Raising a lower bound a few operators at a time: one C–O π bond and two lone pairs of performic acid with its O1–C–O3–O4 dihedral at 60°, with one electron removed

Performic acid (CH₂O₃, SMILES O=COO, with its heavy atoms numbered from the left), turned about its C–O3 bond so that the dihedral O1–C–O3–O4 is 60° (from 0°). Bond lengths in Å: O1–C 1.20. We keep 6 electrons in 4 delocalized RHF/6-31G orbitals, named by their main parts, and freeze the other 26. Filled in the mean field: 1 = p(O3) + p(O4), 2 = p(O1) + p(C) − p(O4), 3 = p(O1) − p(O3) + p(O4). Empty: 4 = p(O1) − p(C).

Let a_p and b_p remove an up and a down electron from orbital p, and E_pq = a_p†a_q + b_p†b_q. Then H = Σ h_pq E_pq + ½ Σ (pq|rs) (E_pq E_rs − δ_qr E_ps) is defined by these rounded integrals, with h_pq = h_qp and (pq|rs) = (qp|rs) = (rs|pq). Any others are set to zero. That can drop small repulsion integrals. With that and the rounding, this H is only a model of the active space. Energies are in millihartree.
h11 = −2589, h22 = −2161, h33 = −2387, h44 = −1811, h12 = 83, h13 = 86, h14 = −32, h23 = 106, h24 = 44, h34 = 61
(11|11) = 519, (11|22) = 301, (11|33) = 508, (11|44) = 304, (22|22) = 475, (22|33) = 318, (22|44) = 471, (33|33) = 510, (33|44) = 304, (44|44) = 552
(12|12) = 58, (13|13) = 189, (14|14) = 19, (23|23) = 84, (24|24) = 132, (34|34) = 28
(11|12) = −55, (11|13) = −52, (11|14) = 20, (11|23) = −74, (11|24) = −31, (11|34) = −44, (22|12) = 46, (22|13) = 27, (22|14) = 2, (22|23) = 66, (22|24) = 62, (22|34) = 42, (33|12) = −60, (33|13) = −23, (33|14) = 22, (33|23) = −75, (33|24) = −10, (33|34) = −34, (44|12) = 77, (44|13) = −36, (44|14) = −19, (44|23) = 83, (44|24) = −9, (44|34) = 21
(12|13) = −53, (12|14) = −3, (12|23) = 66, (12|24) = 11, (12|34) = 15, (13|14) = −19, (13|23) = −45, (13|24) = 24, (13|34) = 27, (14|23) = 4, (14|24) = 36, (14|34) = 4, (23|24) = 41, (23|34) = 29, (24|34) = 48

Here we take one electron away, and keep the same orbitals and geometry.

E₀ is the lowest energy of this finite-basis H for N↑ = 3 up and N↓ = 2 down electrons. Write u_p = a_p†a_p and d_p = b_p†b_p for the occupations. ⟨H⟩ is linear in the moments, the expectation values of normal-ordered products, which make up the reduced density matrices (RDMs). As H is real, we can take the state to be real, so that a product and its adjoint have the same moment. Minimizing ⟨H⟩ over all values of the moments that meet a chosen set of necessary conditions is a semidefinite program, and gives a lower bound (the variational 2-RDM method, or bootstrap).

The N-representability conditions that we impose are:
- Sum rules: ⟨(N↑ − 3)X⟩ = ⟨(N↓ − 2)X⟩ = 0, where X is 1, a_p†a_q or b_p†b_q.
- Box bounds: a product of occupations has a moment between 0 and 1, and any other moment is within ±0.5.
- ⟨A†A⟩ ≥ 0 for each single operator A that is a product of one or two creators or annihilators.
- The square O†O has ⟨O†O⟩ ≥ 0 for every real combination O of the operators in a chosen basis, so that their moment matrix ⟨A†B⟩ is positive semidefinite. It has a block for each way of changing N↑ and N↓: a†a (with b†b and 1), a†b, b†a, aa, ba, bb, a†a†, a†b†, b†b†, a, b, a† and b†. Complete blocks give the P (pair), Q (hole pair) and G (particle–hole) conditions.

This H is small enough to diagonalize, so we do that first. To make a trial state, we take the main kets of the exact lowest state, and optimize and round their amplitudes. This trial state, which we don't normalize, gives an upper bound. In its kets, pq creates the singlet pair a_p†b_q† + a_q†b_p†, pp creates a_p†b_p†, and a lone p creates a_p†.
ψ = 100|11 22 3⟩ − 17|11 44 3⟩ + 8|11 33 4⟩ − 6|11 22 4⟩ + 6|11 34 2⟩ + 5|11 44 2⟩ + 5|12 44 3⟩ − 4|22 33 1⟩ − 3|11 24 3⟩ − 3|13 22 4⟩ + 3|24 33 1⟩ − 2|22 44 3⟩ + |22 44 1⟩
Its energy is U ≈ −8468.593, and its correlation energy, counted from its first ket, is 43. The orbitals hold 1.99, 1.91, 1.00 and 0.09 electrons, each rounded separately. By the gap we mean U minus the lower bound, and by a gain or loss a rise or fall of the lower bound. We also solve with complete blocks beforehand, and use that bound and E₀ to judge our progress and decide when to stop.

We start with an empty basis. The bound is then −13470.

At each step we look for single operators or small groups that would rule out the current minimizer, and shortlist them, mainly by cheap estimates that use ψ. We try each candidate by solving again, and keep the one that raises the bound most per operator. Those that we show or work through are picked afterwards: the winner, and a sample that favours large gains and violations. Choices are made before rounding, and ties or very near ties are broken arbitrarily. Gains, losses and computed bounds follow from the rounded gaps, so a very small gain or loss shows as zero. Moments, matrix entries, weights and other diagnostics are each rounded from unrounded values, so they can disagree in the last digits, or show as zero when small. Numbers are computed in floating point unless they are called proved. Proved bounds are rounded outwards, and the windows between them come from the printed numbers, as do percentages. By the minimizer we mean the optimal moments, taken near their analytic centre if they aren't unique.

The dual solution is a certificate: it writes ⟨H⟩ as the bound plus nonnegative terms, such as weighted squares. A term's slack is its value in ψ, so the slacks add up to the gap and show where the bound, or ψ, falls short. In a tight certificate, an operator's square can therefore have a large weight only if the operator nearly annihilates ψ. A certificate's split into squares isn't unique, so squares that we quote in different places can come from different splits.

Step 1. The gap is 5001. We try 24 candidates, and show 4.
Terms with most slack, taking at most one from each block: 378(0.5 + ⟨a1†b3†b1a3⟩) has 189; 378(0.5 + ⟨a1†b1†b3a3⟩) has 189.
The off-diagonal moments that lower the minimizer's energy most, relative to ψ, are ⟨a1†b3†b1a3⟩ = −0.5 (0.00 in ψ; coefficient 378 in ⟨H⟩, counting every term with this moment) and ⟨a1†b1†b3a3⟩ = −0.5 (0.00 in ψ; coefficient 378 in ⟨H⟩).
Gains from some candidates: a1†a3 and b1†b3 → 189; b4a2, b4a3, b2a4 and b3a4 → 543; a1†b2† and a3†b2† → 100; a2†b2†, a2†b3†, a2†b4† and a4†b2† → 519.
A larger group can help where its members can't. So when progress is slow, we may also add many of a block's operators at once, and repeatedly drop those that the certificate needs least. Of the groups along the way that are small enough for one step (never over 14) and keep over 15% of the gain that the pruning starts with, we take the one that gains most per operator. Blocks that are hardly violated or lack fewer than four operators are left out. A dash means that the operators added gain too little to be worth pruning, or that pruning left no such group.
block | lowest eigenvalue if complete | missing operators | gain from all | group left by pruning | its gain | per operator
a†a | −6.3 | 33 | 4975 | 1, a1†a3, u2, a2†a4, a3†a1, a3†a2, a4†a2, u4, b1†b2, b1†b3, d2, b2†b3, b2†b4, d4 | 2488 | 178
a†b | −2.9 | 16 | 4432 | a1†b1, a1†b2, a1†b3, a2†b1, a2†b2, a2†b3, a2†b4, a3†b1, a3†b2, a3†b3, a3†b4, a4†b2, a4†b4 | 3484 | 268
b†a | −2.6 | 16 | 2826 | b1†a1, b1†a2, b1†a3, b1†a4, b2†a2, b2†a3, b2†a4, b3†a1, b3†a2, b3†a3, b3†a4, b4†a2, b4†a4 | 2321 | 179
aa | −1.3 | 6 | 239 | – | – | –
ba | −3.5 | 16 | 3674 | b1a1, b2a1, b3a1, b1a2, b2a2, b3a2, b4a2, b1a3, b2a3, b3a3, b4a3, b1a4, b2a4, b3a4 | 2827 | 202
bb | −1.3 | 6 | 212 | – | – | –
a†a† | −0.88 | 6 | 178 | – | – | –
a†b† | −4.5 | 16 | 4512 | a1†b1†, a1†b2†, a1†b3†, a2†b1†, a2†b2†, a2†b3†, a2†b4†, a3†b1†, a3†b2†, a3†b3†, a4†b2†, a4†b4† | 3523 | 294
b†b† | −1.3 | 6 | 212 | – | – | –
a | −0.39 | 4 | 29 | – | – | –
b | −0.10 | 4 | 16 | – | – | –
a† | −0.61 | 4 | 68 | – | – | –
b† | −0.10 | 4 | 18 | – | – | –
We keep a1†b1†, a1†b2†, a1†b3†, a2†b1†, a2†b2†, a2†b3†, a2†b4†, a3†b1†, a3†b2†, a3†b3†, a4†b2† and a4†b4†.

Step 2. The gap is 1478. We try 22 candidates, and show 8.
(a) The minimizer has ⟨d4b2†b3⟩ = −0.5 (0.00 in ψ; coefficient 70 in ⟨H⟩), ⟨d2d4⟩ = 0 and ⟨d3d4⟩ = 0.00. For O = b4b2 + b4b3,
⟨O†O⟩ = ⟨d2d4⟩ + ⟨d3d4⟩ + 2⟨d4b2†b3⟩ = 0.00 + 0.00 − 1.00 = −1.00, against less than 0.01 in ψ.
Adding b4b2 and b4b3 would constrain ⟨d4b2†b3⟩, whose box-bound term has slack 56. They gain 56.
(b) The minimizer has ⟨a1†b1†b4a3⟩ = 0.5 (0.00 in ψ; coefficient −38 in ⟨H⟩) and ⟨a1†b3†b4a3⟩ = −0.5 (0.00 in ψ; coefficient 54 in ⟨H⟩). For A = a3†b4†, B = a1†b1† and C = a1†b3†,
⟨A†A⟩ = 1 − ⟨u3⟩ − ⟨d4⟩ + ⟨u3d4⟩ = 0.03
⟨A†B⟩ = ⟨a1†b1†b4a3⟩ = 0.5, ⟨B†B⟩ = 1 − ⟨u1⟩ − ⟨d1⟩ + ⟨u1d1⟩ = 0.00
⟨A†C⟩ = ⟨a1†b3†b4a3⟩ = −0.5, ⟨B†C⟩ = −⟨b1†b3⟩ + ⟨u1b1†b3⟩ = 0.00, ⟨C†C⟩ = 1 − ⟨u1⟩ − ⟨d3⟩ + ⟨u1d3⟩ = 0.00
So O = A − 0.7B + 0.7C has ⟨O†O⟩ = −1.4, against 0.01 in ψ.
Adding a3†b4† would constrain ⟨d4a3†a4⟩, ⟨a3†b4†b2a4⟩, ⟨a2†b2†b4a3⟩, ⟨a2†b3†b4a3⟩ and 7 more, whose box-bound terms have slack 55 + 49 + 40 + 28 + 99 = 271. It gains 204.
(c) The minimizer has ⟨d1a3†a4⟩ = 0.5 (−0.05 in ψ; coefficient −88 in ⟨H⟩), ⟨a3†a4⟩ = −0.44 (−0.05 in ψ; coefficient 122 in ⟨H⟩), ⟨u3⟩ = 0.97, ⟨u4⟩ = 0.20, ⟨d1⟩ = 0.99, ⟨u3d1⟩ = 0.96 and ⟨u4d1⟩ = 0.20. For O = a3†b1† − a4†b1†,
⟨O†O⟩ = [1 − ⟨u3⟩ − ⟨d1⟩ + ⟨u3d1⟩] + [1 − ⟨u4⟩ − ⟨d1⟩ + ⟨u4d1⟩] − 2[⟨d1a3†a4⟩ − ⟨a3†a4⟩] = 0.00 + 0.01 − 1.88 = −1.87, against less than 0.01 in ψ.
Adding a4†b1† would constrain ⟨u4b1†b4⟩, ⟨a2†b4†b1a4⟩, ⟨a3†b3†b1a4⟩, ⟨a2†b3†b1a4⟩ and 6 more, whose box-bound terms have slack 38 + 36 + 27 + 24 + 67 = 192. It gains 196.
Gains from other candidates: b1†b4 and b2†b4 → 55; a1†b3, a1†b4 and a3†b4 → 47; a1†a3† and a2†a3† → 21; a1†b4† → 163; a4†b3† → 171.
We keep a3†b4†. The new certificate has a3†b4† in the square of a3†b4† + 0.55 a2†b4† + 0.52 a4†b2† + 0.44 a2†b2† + …, with weight 92, and its cross terms with a3†b4† supply all of the coefficient 82 of ⟨a2†b2†b4a3⟩ in ⟨H⟩.

Step 3. The gap is 1274. We try 22 candidates, and show 11.
Terms with most slack: 130(0.5 + ⟨u4b3†b4⟩) has 67; 112(0.5 + ⟨d4b2†b3⟩) has 56.
(a) The minimizer has ⟨d4a1†a3⟩ = −0.5 (0.00 in ψ; coefficient −72 in ⟨H⟩), ⟨a1†a3⟩ = 0.49 (0.00 in ψ; coefficient 172 in ⟨H⟩), ⟨u1⟩ = 1.00, ⟨u3⟩ = 0.99, ⟨d4⟩ = 0.00, ⟨u1d4⟩ = 0 and ⟨u3d4⟩ = 0.00. For O = a1†b4† + a3†b4†,
⟨O†O⟩ = [1 − ⟨u1⟩ − ⟨d4⟩ + ⟨u1d4⟩] + [1 − ⟨u3⟩ − ⟨d4⟩ + ⟨u3d4⟩] + 2[⟨d4a1†a3⟩ − ⟨a1†a3⟩] = 0.00 + 0.01 − 1.98 = −1.97, against 0.01 in ψ.
Adding a1†b4† would constrain ⟨d4a1†a4⟩, ⟨a1†b4†b2a4⟩, ⟨a1†b4†b3a3⟩, ⟨a1†b4†b2a3⟩ and 6 more, whose box-bound terms have slack 39 + 36 + 27 + 24 + 59 = 185. It gains 249.
(b) The minimizer has ⟨u3a1†a2⟩ = 0.5 (−0.01 in ψ; coefficient −30 in ⟨H⟩). For A = a1†a3† and B = a2†a3†,
⟨A†A⟩ = 1 − ⟨u1⟩ − ⟨u3⟩ + ⟨u1u3⟩ = 0
⟨A†B⟩ = −⟨a1†a2⟩ + ⟨u3a1†a2⟩ = 0.5, ⟨B†B⟩ = 1 − ⟨u2⟩ − ⟨u3⟩ + ⟨u2u3⟩ = 0
So O = A − B has ⟨O†O⟩ = −1.0, against 0 in ψ.
Adding a1†a3† and a2†a3† would constrain ⟨u3a1†a2⟩, whose box-bound term has slack 47. They gain 21.
(c) The minimizer has ⟨u4a2†a3⟩ = −0.5 (−0.02 in ψ; coefficient 70 in ⟨H⟩), ⟨u2⟩ = 0.85, ⟨u4⟩ = 0.17, ⟨u2u4⟩ = 0.02, ⟨u3u4⟩ = 0.16 and ⟨a2†a3⟩ = −0.04. For O = a2†a4† + a3†a4†,
⟨O†O⟩ = [1 − ⟨u2⟩ − ⟨u4⟩ + ⟨u2u4⟩] + [1 − ⟨u3⟩ − ⟨u4⟩ + ⟨u3u4⟩] + 2[⟨u4a2†a3⟩ − ⟨a2†a3⟩] = 0.00 + 0.00 − 0.92 = −0.92, against 0 in ψ.
Adding a2†a4† and a3†a4† would constrain ⟨u4a2†a3⟩, whose box-bound term has slack 54. They gain 50.
Gains from other candidates: b1†b2 and d4 → 55; b2†b4 and b3†b4 → 56; a2†b3 and a4†b4 → 48; b1†a3 and b1†a4 → 20; b3a4 and b4a4 → 62; b4b2 and b4b3 → 56; a4†b1† → 201; a4†b3† → 190.
We keep a1†b4†, which puts a pair into p(O3) + p(O4) and p(O1) − p(C). Since a1†b4† puts an electron into the nearly full p(O3) + p(O4), it nearly annihilates ψ, and its square averages to only 0.0008 there. The new certificate has a1†b4† in the square of a1†b4† − 0.59 a1†b3† − 0.43 a1†b2† + 0.33 a4†b2† + …, with weight 111, and its cross terms with a1†b4† supply all of the coefficient 72 of ⟨a1†b4†b2a4⟩ in ⟨H⟩.

Step 4. The gap is 1025. We try 22 candidates, and show 9.
(a) The minimizer has ⟨a2†b4†b3a4⟩ = −0.5 (0.01 in ψ; coefficient 96 in ⟨H⟩), ⟨u4⟩ = 0.21, ⟨d4⟩ = 0, ⟨u2u4⟩ = 0.06 and ⟨d3d4⟩ = 0. For O = b3†b4 + 0.9 a2†a4,
⟨O†O⟩ = [⟨d4⟩ − ⟨d3d4⟩] + 0.81[⟨u4⟩ − ⟨u2u4⟩] + 1.8⟨a2†b4†b3a4⟩ = 0.00 + 0.12 − 0.90 = −0.78, against 0.085 in ψ.
Adding a2†a4 and b3†b4 would constrain ⟨a2†b4†b3a4⟩, whose box-bound term has slack 49. They gain 46.
(b) The minimizer has ⟨u4a1†a2⟩ = −0.5 (−0.01 in ψ; coefficient 82 in ⟨H⟩), ⟨u1⟩ = 1.00, ⟨u2⟩ = 0.85, ⟨u1u4⟩ = 0.21 and ⟨a1†a2⟩ = −0.01. For O = a1†a4† + a2†a4†,
⟨O†O⟩ = [1 − ⟨u1⟩ − ⟨u4⟩ + ⟨u1u4⟩] + [1 − ⟨u2⟩ − ⟨u4⟩ + ⟨u2u4⟩] + 2[⟨u4a1†a2⟩ − ⟨a1†a2⟩] = 0.00 + 0.00 − 0.98 = −0.98, against 0 in ψ.
Adding a1†a4† and a2†a4† would constrain ⟨u4a1†a2⟩, whose box-bound term has slack 55. They gain 54.
(c) The minimizer has ⟨d1a2†a4⟩ = 0.5 (−0.01 in ψ; coefficient −62 in ⟨H⟩), ⟨a2†a4⟩ = −0.36 (−0.01 in ψ; coefficient 88 in ⟨H⟩), ⟨d1⟩ = 0.99, ⟨u2d1⟩ = 0.85 and ⟨u4d1⟩ = 0.20. For O = a2†b1† − a4†b1†,
⟨O†O⟩ = [1 − ⟨u2⟩ − ⟨d1⟩ + ⟨u2d1⟩] + [1 − ⟨u4⟩ − ⟨d1⟩ + ⟨u4d1⟩] − 2[⟨d1a2†a4⟩ − ⟨a2†a4⟩] = 0.01 + 0.00 − 1.72 = −1.71, against less than 0.01 in ψ.
Adding a4†b1† would constrain ⟨a2†b4†b1a4⟩, ⟨a3†b3†b1a4⟩, ⟨a2†b3†b1a4⟩, ⟨d1a2†a4⟩ and 7 more, whose box-bound terms have slack 36 + 27 + 24 + 22 + 82 = 191. It gains 217.
Gains from other candidates: a2†a4 and a3†a4 → 44; b1†a2 and b1†a4 → 33; b1†a3 and b1†a4 → 26; b4b2 and b4b3 → 56; a2†a4† and a3†a4† → 45; a4†b3† → 204.
We keep a4†b1†, which puts a pair into p(O3) + p(O4) and p(O1) − p(C). Since a4†b1† puts an electron into the nearly full p(O3) + p(O4), it nearly annihilates ψ, and its square averages to only 0.0023 there. The new certificate has a4†b1† in the square of a4†b1† − 0.32 a3†b1† + 0.18 a2†b4† + 0.13 a3†b3† + …, with weight 204, and its cross terms with a4†b1† supply all of the coefficient 72 of ⟨a2†b4†b1a4⟩ in ⟨H⟩.

Step 5. The gap is 808. We try 22 candidates, and show 9.
Terms with most slack: 112(0.5 − ⟨d3a3†a4⟩) has 56; 112(0.5 + ⟨d4b2†b3⟩) has 56; 112(0.5 + ⟨u4a1†a2⟩) has 55.
(a) The minimizer has ⟨d3⟩ = 0.93 (0.01 in ψ), ⟨d3a1†a4⟩ = −0.5 (0.00 in ψ; coefficient 44 in ⟨H⟩), ⟨a1†a4⟩ = 0.5 (0.03 in ψ; coefficient −64 in ⟨H⟩), ⟨u1⟩ = 1.00, ⟨u4⟩ = 0.21, ⟨u1d3⟩ = 0.93 and ⟨u4d3⟩ = 0.14. For O = a1†b3† + a4†b3†,
⟨O†O⟩ = [1 − ⟨u1⟩ − ⟨d3⟩ + ⟨u1d3⟩] + [1 − ⟨u4⟩ − ⟨d3⟩ + ⟨u4d3⟩] + 2[⟨d3a1†a4⟩ − ⟨a1†a4⟩] = 0.00 + 0.00 − 2.00 = −2.00, against 0.89 in ψ.
Adding a4†b3† would constrain ⟨d3a3†a4⟩, ⟨a2†b4†b3a4⟩, ⟨a2†b2†b3a4⟩, ⟨a3†b4†b3a4⟩ and 9 more, whose box-bound terms have slack 56 + 49 + 35 + 28 + 129 = 297. It gains 319.
(b) The minimizer has ⟨u4a1†a2⟩ = −0.5 (−0.01 in ψ; coefficient 82 in ⟨H⟩) and ⟨u4⟩ = 0.21 (0.05 in ψ). For A = a1†a4† and B = a2†a4†,
⟨A†A⟩ = 1 − ⟨u1⟩ − ⟨u4⟩ + ⟨u1u4⟩ = 0
⟨A†B⟩ = −⟨a1†a2⟩ + ⟨u4a1†a2⟩ = −0.49, ⟨B†B⟩ = 1 − ⟨u2⟩ − ⟨u4⟩ + ⟨u2u4⟩ = 0
So O = A + B has ⟨O†O⟩ = −1.0, against 0 in ψ.
Adding a1†a4† and a2†a4† would constrain ⟨u4a1†a2⟩, whose box-bound term has slack 55. They gain 54.
(c) The minimizer has ⟨d4b1†b2⟩ = −0.5 (−0.01 in ψ; coefficient 82 in ⟨H⟩), ⟨d1d4⟩ = 0 and ⟨d2d4⟩ = 0. For O = b4b1 + b4b2,
⟨O†O⟩ = ⟨d1d4⟩ + ⟨d2d4⟩ + 2⟨d4b1†b2⟩ = 0.00 + 0.00 − 1.00 = −1.00, against 0.02 in ψ.
Adding b4b1 and b4b2 would constrain ⟨d4b1†b2⟩, whose box-bound term has slack 55. They gain 56.
Gains from other candidates: b1†b4 and b2†b4 → 56; b3†a1, b3†a3 and b3†a4 → 106; b3†a1 and b3†a4 → 54; b4a2 and b3a4 → 47; b4b2 and b4b3 → 56; a1†a4†, a2†a3† and a3†a4† → 18.
We keep a4†b3†.

In tables, O combines the new operators, and perhaps some already in the basis, so that its square has a negative average at the minimizer.

Step 6. The gap is 489. We try 22 candidates, and show 6.
Terms with most slack: 112(0.5 + ⟨d4b2†b3⟩) has 56; 112(0.5 + ⟨u4a1†a2⟩) has 55; 112(0.5 + ⟨d4b1†b2⟩) has 55.
Off the diagonal, the energy is lowered most by ⟨b2†b3⟩ = −0.45 (0.01 in ψ; coefficient 212 in ⟨H⟩), ⟨b3†b4⟩ = −0.50 (0.02 in ψ; coefficient 122 in ⟨H⟩) and ⟨a2†b4†b2a4⟩ = −0.21 (0.00 in ψ; coefficient 264 in ⟨H⟩).
The minimizer has ⟨d4b2†b3⟩ = −0.5 (0.00 in ψ; coefficient 70 in ⟨H⟩), ⟨d2d4⟩ = 0 and ⟨d3d4⟩ = 0. For O = b4b2 + b4b3,
⟨O†O⟩ = ⟨d2d4⟩ + ⟨d3d4⟩ + 2⟨d4b2†b3⟩ = 0.00 + 0.00 − 1.00 = −1.00, against less than 0.01 in ψ.
Adding b4b2 and b4b3 would constrain ⟨d4b2†b3⟩, whose box-bound term has slack 56. They gain 56.
Other candidates:
add | O | ⟨O†O⟩ | in ψ | gain
a1†a4, a2†a4, a3†a4 | a1†a4 + a3†a4 − 0.9 a2†a4 | −2.7 | <0.01 | 105
b1†b4, b2†b4 | b1†b4 − b2†b4 | −1.0 | 0.03 | 56
b2†b1, d4 | d4 + 0.6 b2†b1 | −0.43 | 0.049 | 50
a1†a2†, a2†a4†, a3†a4† | a1†a2† + a2†a4† + a3†a4† | −2.9 | 0 | 74
a1†a4†, a2†a4† | a1†a4† + a2†a4† | −1.0 | 0 | 55
We keep a1†a4, a2†a4 and a3†a4. The new certificate has a2†a4 in the square of a1†a4 + a3†a4 − 0.64 a2†a4, with weight 88.

Step 7. The gap is 384. We try 33 candidates, and show 10.
add | O | ⟨O†O⟩ | in ψ | gain
a1†a3 | a1†a3 + a1†a4 | −0.86 | 0.007 | 28
a3†a1 | a3†a1 − a3†a4 | −0.94 | 0.020 | 23
u3 | a1†a4 + 0.4 u3 | −0.24 | 0.19 | 9
b1†b4, b2†b4 | b1†b4 − b2†b4 | −1.0 | 0.03 | 74
b1†b4, b2†b4, b3†b4 | b1†b4 − b2†b4 + b3†b4 | −2.9 | 0.06 | 134
b2†b4 | b2†b4 + 0.7 a2†a4 | −0.22 | 0.063 | 18
b4b1, b4b2 | b4b1 + b4b2 | −1.0 | 0.02 | 56
b4b2, b4b3 | b4b2 + b4b3 | −1.0 | <0.01 | 56
a1†a2†, a3†a4† | a1†a2† + a3†a4† | −1.0 | 0 | 20
b1†b3†, b1†b4† | b1†b3† − b1†b4† | −1.0 | 0.01 | 26
We keep b1†b4, b2†b4 and b3†b4.

Step 8. The gap is 249.8. We try 32 candidates, and show 14.
(a) The minimizer has ⟨a1†a2†a4a3⟩ = −0.5 (0.00 in ψ; coefficient 40 in ⟨H⟩), ⟨u1⟩ = 0.99, ⟨u4⟩ = 0.20, ⟨u1u3⟩ = 0.95 and ⟨u2u4⟩ = 0.05. For O = a3†a1 + 0.9 a2†a4,
⟨O†O⟩ = [⟨u1⟩ − ⟨u1u3⟩] + 0.81[⟨u4⟩ − ⟨u2u4⟩] + 1.8⟨a1†a2†a4a3⟩ = 0.04 + 0.12 − 0.90 = −0.74, against 0.040 in ψ.
Adding a3†a1 would constrain ⟨a1†a2†a4a3⟩, whose box-bound term has slack 20. It gains 23.0.
(b) The minimizer has ⟨u2a1†a4⟩ = 0.5 (0.03 in ψ; coefficient −18 in ⟨H⟩), ⟨u2b3†b4⟩ = −0.50 (0.00 in ψ; coefficient 84 in ⟨H⟩), ⟨u2⟩ = 0.86, ⟨d4⟩ = 0.05, ⟨u1u4⟩ = 0.19, ⟨d3d4⟩ = 0.00 and ⟨a1†b4†b3a4⟩ = −0.02. For O = a1†a4 − 0.9 b3†b4 − 0.8 u2,
⟨O†O⟩ = [⟨u4⟩ − ⟨u1u4⟩] + 0.81[⟨d4⟩ − ⟨d3d4⟩] + 0.64⟨u2⟩ − 1.8⟨a1†b4†b3a4⟩ − 1.6⟨u2a1†a4⟩ + 1.44⟨u2b3†b4⟩ = 0.01 + 0.04 + 0.55 + 0.04 − 0.80 − 0.72 = −0.88, against 0.61 in ψ.
Adding u2 would constrain ⟨u2a1†a4⟩, whose box-bound term has slack 4. It gains 46.1.
(c) The minimizer has ⟨b3†b4⟩ = −0.5 (0.02 in ψ; coefficient 122 in ⟨H⟩), ⟨d1d3⟩ = 0.46 (0.01 in ψ), ⟨d3⟩ = 0.48, ⟨d1d4⟩ = 0.05 and ⟨d1b3†b4⟩ = 0. For O = b1†b3 + b1†b4,
⟨O†O⟩ = [⟨d3⟩ − ⟨d1d3⟩] + [⟨d4⟩ − ⟨d1d4⟩] + 2[⟨b3†b4⟩ − ⟨d1b3†b4⟩] = 0.02 + 0.00 − 1.00 = −0.98, against 0.01 in ψ.
Adding b1†b3 would constrain ⟨b3†b4⟩ and ⟨b1†b4†b3b2⟩, whose box-bound terms have slack 13 + 9 = 22. It gains 35.1.
Gains from other candidates: u1 → 45.4; a1†a2 → 16.5; a1†a3 → 27.5; a3†a2 → 27.7; a4†a2 → 11.1; b2†b1 → 15.0; d2 → 41.2; b3†b2 → 35.7; b3b2 and b4b2 → 25.9; a1†a2† and a3†a4† → 20.0; b1†b3† and b1†b4† → 25.9.
We keep u2. The new certificate has u2 in the square of b2†b4 + 0.66 a3†a4 + 0.47 b3†b4 + 0.46 u2 + …, with weight 87, and its cross terms with u2 supply 79 of the coefficient 124 of ⟨u2b2†b4⟩ in ⟨H⟩.

Step 9. The gap is 203.7. We try 31 candidates, and show 12.
Slack in each block or other part of the certificate, leaving out any that rounds to zero: box bounds 130, single operators 1, a†a 24, a†b† 49.
Terms with most slack: the square of a2†b2† + 0.74 a4†b4† + 0.69 a2†b3† + 0.42 a3†b2† + … with weight 130 has 40; 52(0.5 + ⟨d2b3†b4⟩) has 26.
(a) The minimizer has ⟨a1†a4†a3a2⟩ = 0.5 (0.00 in ψ; coefficient −18 in ⟨H⟩), ⟨u2⟩ = 0.88, ⟨u4⟩ = 0.19, ⟨u1u2⟩ = 0.88 and ⟨u3u4⟩ = 0.12. For O = a1†a2 − 0.9 a3†a4,
⟨O†O⟩ = [⟨u2⟩ − ⟨u1u2⟩] + 0.81[⟨u4⟩ − ⟨u3u4⟩] − 1.8⟨a1†a4†a3a2⟩ = 0.00 + 0.06 − 0.90 = −0.84, against 0.012 in ψ.
Adding a1†a2 would constrain ⟨a1†a4†a3a2⟩, whose box-bound term has slack 9. It gains 18.4.
(b) The minimizer has ⟨d1b3†b4⟩ = 0.30 (0.02 in ψ; coefficient −50 in ⟨H⟩), ⟨b3†b4⟩ = −0.20 (0.02 in ψ; coefficient 122 in ⟨H⟩), ⟨d1d3⟩ = 0.29 (0.01 in ψ), ⟨d3⟩ = 0.31, ⟨d4⟩ = 0.09 and ⟨d1d4⟩ = 0.09. For O = b1†b3 + b1†b4,
⟨O†O⟩ = [⟨d3⟩ − ⟨d1d3⟩] + [⟨d4⟩ − ⟨d1d4⟩] + 2[⟨b3†b4⟩ − ⟨d1b3†b4⟩] = 0.02 + 0.00 − 1.00 = −0.98, against 0.01 in ψ.
Adding b1†b3 would constrain ⟨b1†b4†b3b2⟩, whose box-bound term has slack 9. It gains 35.5.
(c) The minimizer has ⟨a1†a2†a4a3⟩ = −0.5 (0.00 in ψ; coefficient 40 in ⟨H⟩), ⟨u1u4⟩ = 0.19 and ⟨u2u3⟩ = 0.81. For O = a1†a4 − 0.9 a3†a2,
⟨O†O⟩ = [⟨u4⟩ − ⟨u1u4⟩] + 0.81[⟨u2⟩ − ⟨u2u3⟩] + 1.8⟨a1†a2†a4a3⟩ = 0.00 + 0.06 − 0.90 = −0.84, against 0.012 in ψ.
Adding a3†a2 would constrain ⟨a1†a2†a4a3⟩ and ⟨u3a2†a4⟩, whose box-bound terms have slack 20 + 11 = 31. It gains 30.1.
Gains from other candidates: a2†a1 → 10.9; d1 → 31.1; b1†b2 → 15.8; b2†b1 → 15.3; b3†b1 → 23.0; b3†b2 → 34.0; b3b2 and b4b2 → 25.9; a1†a2† and a3†a4† → 20.0; b1†b3† and b1†b4† → 25.9.
We keep b1†b3.

Step 10. The gap is 168.2. We try 32 candidates, and show 11.
(a) The minimizer has ⟨b1†b2†b4b3⟩ = −0.5 (−0.03 in ψ; coefficient 40 in ⟨H⟩), ⟨d3b2†b4⟩ = 0.27 (0.00 in ψ; coefficient −78 in ⟨H⟩), ⟨d2⟩ = 0.64, ⟨d4⟩ = 0.08, ⟨d1d4⟩ = 0.08, ⟨d2d3⟩ = 0.02, ⟨d3d4⟩ = 0.00, ⟨b2†b4⟩ = −0.23 and ⟨d4b1†b3⟩ = −0.01. For O = b1†b4 − 0.9 b3†b2 − 0.9 b3†b4,
⟨O†O⟩ = [⟨d4⟩ − ⟨d1d4⟩] + 0.81[⟨d2⟩ − ⟨d2d3⟩] + 0.81[⟨d4⟩ − ⟨d3d4⟩] + 1.8⟨b1†b2†b4b3⟩ + 1.8⟨d4b1†b3⟩ + 1.62[⟨b2†b4⟩ − ⟨d3b2†b4⟩] = 0.00 + 0.50 + 0.06 − 0.90 − 0.02 − 0.81 = −1.17, against 0.63 in ψ.
Adding b3†b2 would constrain ⟨b1†b2†b4b3⟩, whose box-bound term has slack 19. It gains 33.8.
(b) The minimizer has ⟨a1†a2†a4a3⟩ = −0.5 (0.00 in ψ; coefficient 40 in ⟨H⟩), ⟨u2⟩ = 0.88, ⟨u4⟩ = 0.19, ⟨u1u4⟩ = 0.18 and ⟨u2u3⟩ = 0.82. For O = a1†a4 − 0.9 a3†a2,
⟨O†O⟩ = [⟨u4⟩ − ⟨u1u4⟩] + 0.81[⟨u2⟩ − ⟨u2u3⟩] + 1.8⟨a1†a2†a4a3⟩ = 0.01 + 0.05 − 0.90 = −0.84, against 0.012 in ψ.
Adding a3†a2 would constrain ⟨a1†a2†a4a3⟩ and ⟨u3a2†a4⟩, whose box-bound terms have slack 20 + 11 = 31. It gains 31.0.
(c) The minimizer has ⟨d1d2⟩ = 0.63 (0.94 in ψ), ⟨d1⟩ = 0.98 and ⟨d3⟩ = 0.29. For O = b1†b2† + 0.6 b3†b4†,
⟨O†O⟩ = [1 − ⟨d1⟩ − ⟨d2⟩ + ⟨d1d2⟩] + 0.36[1 − ⟨d3⟩ − ⟨d4⟩ + ⟨d3d4⟩] + 1.2⟨b1†b2†b4b3⟩ = 0.01 + 0.23 − 0.60 = −0.36, against 0.31 in ψ.
Adding b1†b2† and b3†b4† would constrain ⟨b1†b2†b4b3⟩, whose box-bound term has slack 19. They gain 16.5.
Gains from other candidates: a1†a2 → 19.0; a1†a3 → 13.8; d1 → 8.3; d2 → 16.2; b4†b2 → 32.0; b4†b3 → 14.5; b2b1 and b4b3 → 16.5; a1†a2† and a3†a4† → 20.0.
We keep b3†b2.

Step 11. The gap is 134.4. We try 31 candidates, and show 9.
Terms with most slack: the square of a2†b2† + 0.73 a4†b4† + 0.72 a2†b3† + 0.42 a3†b2† + … with weight 130 has 38; 40(0.5 + ⟨a1†a2†a4a3⟩) has 20.
(a) The minimizer has ⟨a1†a2†a4a3⟩ = −0.5 (0.00 in ψ; coefficient 40 in ⟨H⟩), ⟨u2⟩ = 0.89, ⟨u4⟩ = 0.17, ⟨u1u4⟩ = 0.17 and ⟨u2u3⟩ = 0.83. For O = a1†a4 − 0.9 a3†a2,
⟨O†O⟩ = [⟨u4⟩ − ⟨u1u4⟩] + 0.81[⟨u2⟩ − ⟨u2u3⟩] + 1.8⟨a1†a2†a4a3⟩ = 0.00 + 0.05 − 0.90 = −0.85, against 0.012 in ψ.
Adding a3†a2 would constrain ⟨a1†a2†a4a3⟩ and ⟨u3a2†a4⟩, whose box-bound terms have slack 20 + 7 = 27. It gains 32.2.
(b) The minimizer has ⟨b1†b3†b4b2⟩ = −0.5 (0.00 in ψ; coefficient 22 in ⟨H⟩), ⟨d1⟩ = 0.98, ⟨d2⟩ = 0.74, ⟨d3⟩ = 0.21, ⟨d4⟩ = 0.07, ⟨d1d3⟩ = 0.19 and ⟨d2d4⟩ = 0. For O = b1†b3† + 0.8 b2†b4†,
⟨O†O⟩ = [1 − ⟨d1⟩ − ⟨d3⟩ + ⟨d1d3⟩] + 0.64[1 − ⟨d2⟩ − ⟨d4⟩ + ⟨d2d4⟩] + 1.6⟨b1†b3†b4b2⟩ = 0.00 + 0.12 − 0.80 = −0.68, against 0.002 in ψ.
Adding b1†b3† and b2†b4† would constrain ⟨b1†b3†b4b2⟩, whose box-bound term has slack 11. They gain 10.9.
Gains from other candidates: u1 and u3 → 14.4; a1†a2 → 20.0; a4†a3 → 5.7; d3 → 12.9; b4†b3 → 16.2; b3b1 and b4b2 → 10.9; a1†a2† and a3†a4† → 20.0.
We keep a3†a2. The new certificate has a3†a2 in the square of b2†b4 + 0.73 a1†a4 + 0.73 a2†a4 − 0.48 a3†a2 + …, with weight 57, and its cross terms with a3†a2 supply all of the coefficient 40 of ⟨a1†a2†a4a3⟩ in ⟨H⟩.

Step 12. The gap is 102.2. We try 28 candidates, and show 13.
Slack by part: box bounds 35, single operators 1, a†a 25, a†b† 41.
(a) The minimizer has ⟨b1†b3†b4b2⟩ = −0.5 (0.00 in ψ; coefficient 22 in ⟨H⟩), ⟨d1d3⟩ = 0.17 and ⟨d2d4⟩ = 0. For O = b4b2 + 0.8 b3b1,
⟨O†O⟩ = ⟨d2d4⟩ + 0.64⟨d1d3⟩ + 1.6⟨b1†b3†b4b2⟩ = 0.00 + 0.11 − 0.80 = −0.69, against 0.002 in ψ.
Adding b3b1 and b4b2 gains 10.9.
(b) The minimizer has ⟨d3b1†b4⟩ = −0.5 (0.00 in ψ; coefficient −10 in ⟨H⟩), ⟨d3⟩ = 0.20, ⟨d4⟩ = 0.09 and ⟨d1d4⟩ = 0.07. For O = b1†b4 + 0.8 d3,
⟨O†O⟩ = [⟨d4⟩ − ⟨d1d4⟩] + 0.64⟨d3⟩ + 1.6⟨d3b1†b4⟩ = 0.02 + 0.13 − 0.80 = −0.65, against 0.012 in ψ.
Adding d3 gains 11.4.
(c) The minimizer has ⟨u2b2†b4⟩ = −0.27 (−0.08 in ψ; coefficient 124 in ⟨H⟩), ⟨a2†b2†b4a4⟩ = −0.29 (−0.16 in ψ; coefficient 264 in ⟨H⟩), ⟨u2⟩ = 0.89 and ⟨u2u4⟩ = 0.06. For O = b2†b4 + 0.3 u2 + 0.3 a4†a2,
⟨O†O⟩ = [⟨d4⟩ − ⟨d2d4⟩] + 0.09⟨u2⟩ + 0.09[⟨u2⟩ − ⟨u2u4⟩] + 0.6⟨u2b2†b4⟩ + 0.6⟨a2†b2†b4a4⟩ = 0.090 + 0.080 + 0.075 − 0.162 − 0.174 = −0.091, against 0.066 in ψ.
Adding a4†a2 gains 17.0.
Gains from other candidates: the constant → 2.6; u1 → 3.2; a1†a2, a2†a1 and a4†a3 → 25.1; a2†a1 → 11.0; a2†a3 → 12.7; b2†b1 → 15.3; b4†b3 → 15.2; d4 → 1.3; a1†a3† and a2†a4† → 11.0; b1†b3† and b2†b4† → 10.9.
We keep a4†a2. To see why b2†b4 and a4†a2 go together, note that b2†b4|11 44 3⟩ = a4†a2|11 22 3⟩. These kets have amplitudes −17 and 100 in ψ, so they cancel in b2†b4 + 0.17 a4†a2. Its square averages to 0.013 in ψ, against 0.040 for b2†b4 alone. The new certificate has a4†a2 in the square of b2†b4 + 0.45 a2†a4 + 0.43 b1†b3 + 0.31 a4†a2 + …, with weight 124, and its cross terms with a4†a2 supply 78 of the coefficient 264 of ⟨a2†b2†b4a4⟩ in ⟨H⟩.

Step 13. The gap is 85.2. We try 28 candidates, and show 11.
Terms with most slack: the square of a2†b3† + 0.98 a2†b2† + 0.8 a4†b4† + 0.72 a3†b2† + … with weight 67 has 24; the square of b3†b4 + 0.76 a2†a4 + 0.71 b1†b3 + 0.64 b2†b4 + … with weight 59 has 14; 22(0.5 + ⟨a1†a3†a4a2⟩) has 11.
(a) The minimizer has ⟨a1†a4†a3a2⟩ = 0.5 (0.00 in ψ; coefficient −18 in ⟨H⟩), ⟨u3⟩ = 0.93, ⟨u4⟩ = 0.13, ⟨u1u3⟩ = 0.93 and ⟨u2u4⟩ = 0.07. For O = a1†a3 + 0.9 a2†a4,
⟨O†O⟩ = [⟨u3⟩ − ⟨u1u3⟩] + 0.81[⟨u4⟩ − ⟨u2u4⟩] − 1.8⟨a1†a4†a3a2⟩ = 0.00 + 0.05 − 0.90 = −0.85, against 0.034 in ψ.
Adding a1†a3 would constrain ⟨a1†a4†a3a2⟩, whose box-bound term has slack 9. It gains 10.0.
(b) The minimizer has ⟨a1†a3†a4a2⟩ = −0.5 (0.00 in ψ; coefficient 22 in ⟨H⟩), ⟨u1⟩ = 1.00 and ⟨u2⟩ = 0.94. For O = a1†a3† + a2†a4†,
⟨O†O⟩ = [1 − ⟨u1⟩ − ⟨u3⟩ + ⟨u1u3⟩] + [1 − ⟨u2⟩ − ⟨u4⟩ + ⟨u2u4⟩] + 2⟨a1†a3†a4a2⟩ = 0.00 + 0.00 − 1.00 = −1.00, against 0 in ψ.
Adding a1†a3† and a2†a4† would constrain ⟨a1†a3†a4a2⟩, whose box-bound term has slack 11. They gain 11.0.
(c) The minimizer has ⟨d3b1†b4⟩ = −0.5 (0.00 in ψ; coefficient −10 in ⟨H⟩), ⟨d3⟩ = 0.10, ⟨d1d3⟩ = 0.08 and ⟨d3d4⟩ = 0.03. For O = b1†b3 − 0.9 b4†b3,
⟨O†O⟩ = [⟨d3⟩ − ⟨d1d3⟩] + 0.81[⟨d3⟩ − ⟨d3d4⟩] + 1.8⟨d3b1†b4⟩ = 0.02 + 0.06 − 0.90 = −0.82, against 0.014 in ψ.
Adding b4†b3 would constrain ⟨d3b1†b4⟩, whose box-bound term has slack 4. It gains 16.1.
Gains from other candidates: the constant → 1.2; a1†a2 → 9.4; a2†a1 → 11.1; d1 → 5.7; b2†b1 → 15.5; d3 → 9.1; b3b1 and b4b2 → 11.0; a1†a4† and a2†a3† → 9.0.
We keep b4†b3. The new certificate has b4†b3 in the square of b2†b4 + 0.73 b4†b3 − 0.72 b1†b4 + 0.63 a2†a4 + …, with weight 70, and its cross terms with b4†b3 supply 65 of the coefficient 96 of ⟨a2†b3†b4a4⟩ in ⟨H⟩.

Steps 14 to 19, showing only what we keep:
step | gap | add | O | ⟨O†O⟩ | in ψ | gain
14 | 69.1 | b1†b2 | b1†b2 + 0.9 b4†b3 | −0.80 | 0.008 | 15.5
15 | 53.6 | a2†a3 | a1†a4 − a2†a3 | −0.94 | 0.041 | 16.5
16 | 37.1 | a1†a3 | a1†a3 + a2†a4 | −0.94 | 0.041 | 10.0
17 | 27.13 | b4†b2 | a3†a4 + 0.9 a2†a4 + 0.9 b4†b3 + 0.4 b4†b2 | −0.11 | 0.078 | 7.19
18 | 19.94 | a1†a2 | a1†a2 + a1†a3 | −0.061 | 0.0071 | 4.52
19 | 15.42 | a4†a3 | b2†b4 + 0.2 a4†a2 + 0.1 u2 + 0.1 a4†a3 | −0.010 | 0.0062 | 3.00

With 34 operators added, the bound is −8481.01 and the gap is 12.42. We stop here to keep the program small.

Gains from completing one block: a†a → 11.23; a†b → 10.11; b†a → 0.00; aa → 0.00; ba → 9.22; bb → 2.70; a†a† → 1.57; b†b† → 2.70.
Completing every block, which gives all of P, Q and G, would leave a gap of 0.619. Adding the T1 and T2 conditions as well, ⟨O†O + OO†⟩ ≥ 0 for every cubic O, would leave 0.596.

To see which of the first 18 choices still matter, we take each out of the final basis in turn:
operators | gain when added | loss if removed now
a1†b1†, a1†b2†, a1†b3†, a2†b1†, a2†b2†, a2†b3†, a2†b4†, a3†b1†, a3†b2†, a3†b3†, a4†b2†, a4†b4† | 3523 | 2252
a3†b4† | 204 | 82.3
a1†b4† | 249 | 70.4
a4†b1† | 217 | 85.0
a4†b3† | 319 | 87.8
a1†a4, a2†a4, a3†a4 | 105 | 49.9
b1†b4, b2†b4, b3†b4 | 134 | 172.9
u2 | 46.1 | 11.72
b1†b3 | 35.5 | 32.4
b3†b2 | 33.8 | 6.80
a3†a2 | 32.2 | 1.71
a4†a2 | 17.0 | 12.49
b4†b3 | 16.1 | 19.9
b1†b2 | 15.5 | 16.21
a2†a3 | 16.5 | 0.83
a1†a3 | 10.0 | 3.19
b4†b2 | 7.19 | 6.68
a1†a2 | 4.52 | 3.94

A cheaper search takes the candidate with the highest score per operator at each step, without trying the others. Let −v be the lowest eigenvalue that the candidate's block would have at the minimizer, and s the average in ψ of that eigenvector's square. From the same start, each score picks up to 13 operators, and stops sooner if it finds no candidate that fits. These are its picks, and the gap after each:
By the violation v: a2†b2†, a2†b4† and a4†b2† → 4732; a1†b1† → 4668; a1†b4† → 4553; a2†b3† → 4235; a1†b3† → 4106; a2†b1† → 3688; a4†b1† → 3537; a3†b2† → 3068; a3†b3† → 2635; a3†b1† → 2047; a1†b2† → 1376.
By the relative violation v/(v + s): a1†a2† and a1†a3† → 4945; a1†a4† → 4919; a2†a3† → 4854; a2†a4† → 4843; a3†a4† → 4823; a1†b4 and a3†b3 → 4796; a4†b3 → 4777; a1†b2 → 4715; a1†b3 → 4577; a2†b2 → 4275; a3†b2 → 3810.
By their product v²/(v + s): a2†b2†, a2†b4† and a4†b2† → 4732; a3†b3† → 4590; a1†b4† → 4459; a4†b1† → 4267; a2†b1† → 4149; a2†b3† → 3696; a1†b3† → 3514; a1†b1† → 3021; a3†b1† → 2410; a3†b2† → 2047; a1†b2† → 1376.
The search above, which also added many operators at once and pruned them, left 1274 after 13 operators.

The sum-of-squares certificate for the conditions that we chose, rounded to rational numbers and verified in exact arithmetic, proves E₀ ≥ −8481.02. These are some of its main squares:
weight | operator | slack
445 | a1†b3† − 0.34 a1†b2† − 0.19 a2†b3† − 0.11 a1†b4† + … | 0.1
443 | a3†b3† − 0.29 a3†b2† − 0.27 a2†b3† + 0.14 a2†b2† + … | 0.1
274 | b2†b4 + 0.3 a2†a4 + 0.21 b1†b3 − 0.2 b1†b4 + … | 1.1
227 | a2†a4 − 0.21 a1†a4 + 0.2 b1†b4 + 0.2 b3†b4 + … | 1.2
204 | a2†b2† + 0.42 a3†b4† + 0.35 a4†b2† + 0.23 a3†b2† + … | 1.3
156 | a3†b2† + 0.38 a2†b1† + 0.22 a4†b2† + 0.22 a1†b2† + … | 0.4
The operator a3†b2† − 0.5 a2†b2† puts an electron into the combination of orbitals φ3 − 0.5φ2 (where φ_p is orbital p), which already holds 1.00 up electrons. So its square averages to only 0.0015 in ψ, against 0.0057 for a3†b2† alone.

With the trial state, we have proved −8481.02 ≤ E₀ ≤ −8468.59, a window of 12.43, or 29% of ψ's correlation energy. Our earlier diagonalization gave E₀ ≈ −8469.19, so the lower bound is off by 11.83 and the upper by 0.60.